Barta and Temple with polynomials for a quadratic-plus-quartic potential in a disc

(a) A particle in the unit disc, with ψ = 0 on the boundary, has H = −∇² + V with V = 2r⁴ − 12r² (ħ²/2m = 1). E₀ is its lowest energy. Enclose E₀.
(b) As in (a), with V = 4r⁴ − 12r².
(c) As in (a), with V = 20r⁴ − 12r².

Bounds are rounded outwards (lower ones down, upper ones up), the second level without V is rounded down, and energy variances are rounded up. Gaps and percentages come from the rounded numbers as printed.

(a) The ground state has no node, so work among radial states. Here ∇²ψ = ψ″ + ψ′/r, with weight r.

If ψ > 0 inside, Barta's inequality gives E₀ ≥ inf U, where U = Hψ/ψ.

For ψ = (1 − r²)(1 + r²/3) = 1 − 2r²/3 − r⁴/3, Hψ = 8/3 − 20r²/3 + 10r⁴ + 8r⁶/3 − 2r⁸/3, and
  (1 − r)(1 + r)(3 + r²)(U − 2) = 2 − 16r² + 32r⁴ + 8r⁶ − 2r⁸ = 32(r² − 1/4)² + r⁶(8 − 2r²) ≥ 0
so E₀ ≥ 2.

For ψ = (1 − r²)(1 + 3r²/16 − 5r⁴/16) = 1 − 13r²/16 − r⁴/2 + 5r⁶/16, Hψ = 13/4 − 4r² + r⁴/2 + 35r⁶/8 − 19r⁸/4 + 5r¹⁰/8, and
  (16 + 3r² − 5r⁴)(U − 3) = 4 − 21r² + 11r⁴ + 66r⁶ − 10r⁸ = (r² − 1/4)²[r²(61 − 10r²) + 2987/88] + (90/11)(r² − 23/48)² ≥ 0
so E₀ ≥ 3.

Without V the second level of this sector is j² > 30, with j the second zero of the Bessel function of order 0. As
  V + 10 = 10 − 12r² + 2r⁴ = (1 − r²)(10 − 2r²) ≥ 0
H's second level is E₁ ≥ 30 − 10 = 20 = ρ. If E₁ ≥ ρ, then (H − E₀)(H − ρ) ≥ 0, so a state of mean energy η < ρ and variance σ² gives Temple's bounds η − σ²/(ρ − η) ≤ E₀ ≤ η.

For ψ = 1 − 3r²/4 − 5r⁴/8 + 3r⁶/8, (H − 3)ψ = r²/4 − 5r⁴/8 + 39r⁶/8 − 23r⁸/4 + 3r¹⁰/4. Averaging over the normalized measure, ⟨rⁿ⟩ = 2/(n + 2). Then
  ‖ψ‖² = ⟨1 − 3r²/2 − 11r⁴/16 + 27r⁶/16 − 11r⁸/64 − 15r¹⁰/32 + 9r¹²/64⟩ = 1 − 3/4 − 11/48 + 27/64 − 11/320 − 5/64 + 9/448 = 1177/3360
  (ψ, (H − 3)ψ) = ⟨r²/4 − 13r⁴/16 + 83r⁶/16 − 571r⁸/64 + 57r¹⁰/32 + 311r¹²/64 − 21r¹⁴/8 + 9r¹⁶/32⟩ = 1/8 − 13/48 + 83/64 − 571/320 + 19/64 + 311/448 − 21/64 + 1/32 = 409/6720
  ‖(H − 3)ψ‖² = ⟨r⁴/16 − 5r⁶/16 + 181r⁸/64 − 287r¹⁰/32 + 2005r¹²/64 − 57r¹⁴ + 323r¹⁶/8 − 69r¹⁸/8 + 9r²⁰/16⟩ = 1/48 − 5/64 + 181/320 − 287/192 + 2005/448 − 57/8 + 323/72 − 69/80 + 9/176 = 859/22176
so η = 3 + (409/6720)/(1177/3360) = 7471/2354 and σ² = (859/22176)/(1177/3360) − (409/2354)² < 0.0804. Thus E₀ ≥ 7471/2354 − 0.0804/(20 − 7471/2354) > 3.1689.

So 3.1689 ≤ E₀ ≤ 3.1738, a gap of 0.082% of the kinetic energy (5.94). Numerically (uncertified) E₀ ≈ 3.17205. On the same scale the lower bounds 2.0000, 3.0000 and 3.1689 miss it by 20%, 2.9% and 0.053%, and the upper by 0.029%.

(b) For ψ = (1 − r²)(1 + r²/4) = 1 − 3r²/4 − r⁴/4, Hψ = 3 − 8r² + 13r⁴ − r⁸, and
  (1 − r)(1 + r)(4 + r²)(U − 9/4) = 3 − 101r²/4 + 217r⁴/4 − 4r⁸ = (r² − 1/4)²[(1 − r²)(6 + 4r²) + 591/16] + (169/16)(r² − 9/52)² ≥ 0
so E₀ ≥ 9/4 = 2.25.

For ψ = (1 − r²)(1 + r²/12 − r⁴/4) = 1 − 11r²/12 − r⁴/3 + r⁶/4, Hψ = 11/3 − 20r²/3 + 6r⁴ + r⁶/3 − 13r⁸/3 + r¹⁰, and
  (12 + r² − 3r⁴)(U − 2020/657) = 1556/219 − 25672r²/657 + 9904r⁴/219 + 40r⁶ − 12r⁸ = (r² − 1/3)²[r²(32 − 12r²) + 4668/73] + 288r⁴/73 ≥ 0
so E₀ ≥ 2020/657 > 3.0745.

As
  V + 8 = 8 − 12r² + 4r⁴ = (1 − r²)(8 − 4r²) ≥ 0
H's second level is E₁ ≥ 30 − 8 = 22 = ρ.

For ψ = 1 − r² − r⁴/5 + r⁶/5, (H − 3)ψ = 1 − 29r²/5 + 47r⁴/5 − 11r⁶/5 − 16r⁸/5 + 4r¹⁰/5. Averaging over the normalized measure, ⟨rⁿ⟩ = 2/(n + 2). Then
  ‖ψ‖² = ⟨1 − 2r² + 3r⁴/5 + 4r⁶/5 − 9r⁸/25 − 2r¹⁰/25 + r¹²/25⟩ = 1 − 1 + 1/5 + 1/5 − 9/125 − 1/75 + 1/175 = 841/2625
  (ψ, (H − 3)ψ) = ⟨1 − 34r²/5 + 15r⁴ − 256r⁶/25 − 101r⁸/25 + 158r¹⁰/25 − 3r¹²/5 − 4r¹⁴/5 + 4r¹⁶/25⟩ = 1 − 17/5 + 5 − 64/25 − 101/125 + 79/75 − 3/35 − 1/10 + 4/225 = 1849/15750
  ‖(H − 3)ψ‖² = ⟨1 − 58r²/5 + 1311r⁴/25 − 2836r⁶/25 + 2687r⁸/25 − 66r¹⁰/25 − 323r¹²/5 + 728r¹⁴/25 + 168r¹⁶/25 − 128r¹⁸/25 + 16r²⁰/25⟩ = 1 − 29/5 + 437/25 − 709/25 + 2687/125 − 11/25 − 323/35 + 91/25 + 56/75 − 64/125 + 16/275 = 2318/28875
so η = 3 + (1849/15750)/(841/2625) = 16987/5046 and σ² = (2318/28875)/(841/2625) − (1849/5046)² < 0.117. Thus E₀ ≥ 16987/5046 − 0.117/(22 − 16987/5046) > 3.3601.

So 3.3601 ≤ E₀ ≤ 3.3665, a gap of 0.11% of the kinetic energy (5.91). Numerically (uncertified) E₀ ≈ 3.36324. On the same scale the lower bounds 2.2500, 3.0745 and 3.3601 miss it by 19%, 4.9% and 0.053%, and the upper by 0.055%.

(c) For ψ = (1 − r²)(1 − r²/3) = 1 − 4r²/3 + r⁴/3, Hψ = 16/3 − 52r²/3 + 36r⁴ − 92r⁶/3 + 20r⁸/3, and
  (3 − r²)(U − 97/24) = 31/8 − 767r²/24 + 72r⁴ − 20r⁶ = (r² − 1/4)²(62 − 20r²) + 7r²/24 ≥ 0
so E₀ ≥ 97/24 > 4.041.

As
  V + 9/5 = 9/5 − 12r² + 20r⁴ = 20(r² − 3/10)² ≥ 0
H's second level is E₁ ≥ 30 − 9/5 > 28 = ρ.

For ψ = 1 − 4r²/3 + r⁴/3, (H − 5)ψ = 1/3 − 32r²/3 + 103r⁴/3 − 92r⁶/3 + 20r⁸/3. Averaging over the normalized measure, ⟨rⁿ⟩ = 2/(n + 2). Then
  ‖ψ‖² = ⟨1 − 8r²/3 + 22r⁴/9 − 8r⁶/9 + r⁸/9⟩ = 1 − 4/3 + 22/27 − 2/9 + 1/45 = 38/135
  (ψ, (H − 5)ψ) = ⟨1/3 − 100r²/9 + 146r⁴/3 − 80r⁶ + 59r⁸ − 172r¹⁰/9 + 20r¹²/9⟩ = 1/3 − 50/9 + 146/9 − 20 + 59/5 − 86/27 + 20/63 = −64/945
  ‖(H − 5)ψ‖² = ⟨1/9 − 64r²/9 + 410r⁴/3 − 6776r⁶/9 + 16537r⁸/9 − 2248r¹⁰ + 12584r¹²/9 − 3680r¹⁴/9 + 400r¹⁶/9⟩ = 1/9 − 32/9 + 410/9 − 1694/9 + 16537/45 − 1124/3 + 12584/63 − 460/9 + 400/81 = 806/2835
so η = 5 + (−64/945)/(38/135) = 633/133 and σ² = (806/2835)/(38/135) − (32/133)² < 0.953. Thus E₀ ≥ 633/133 − 0.953/(28 − 633/133) > 4.718.

So 4.718 ≤ E₀ ≤ 4.760, a gap of 0.73% of the kinetic energy (5.79). Numerically (uncertified) E₀ ≈ 4.7453. On the same scale the lower bounds 4.041 and 4.718 miss it by 12% and 0.47%, and the upper by 0.25%.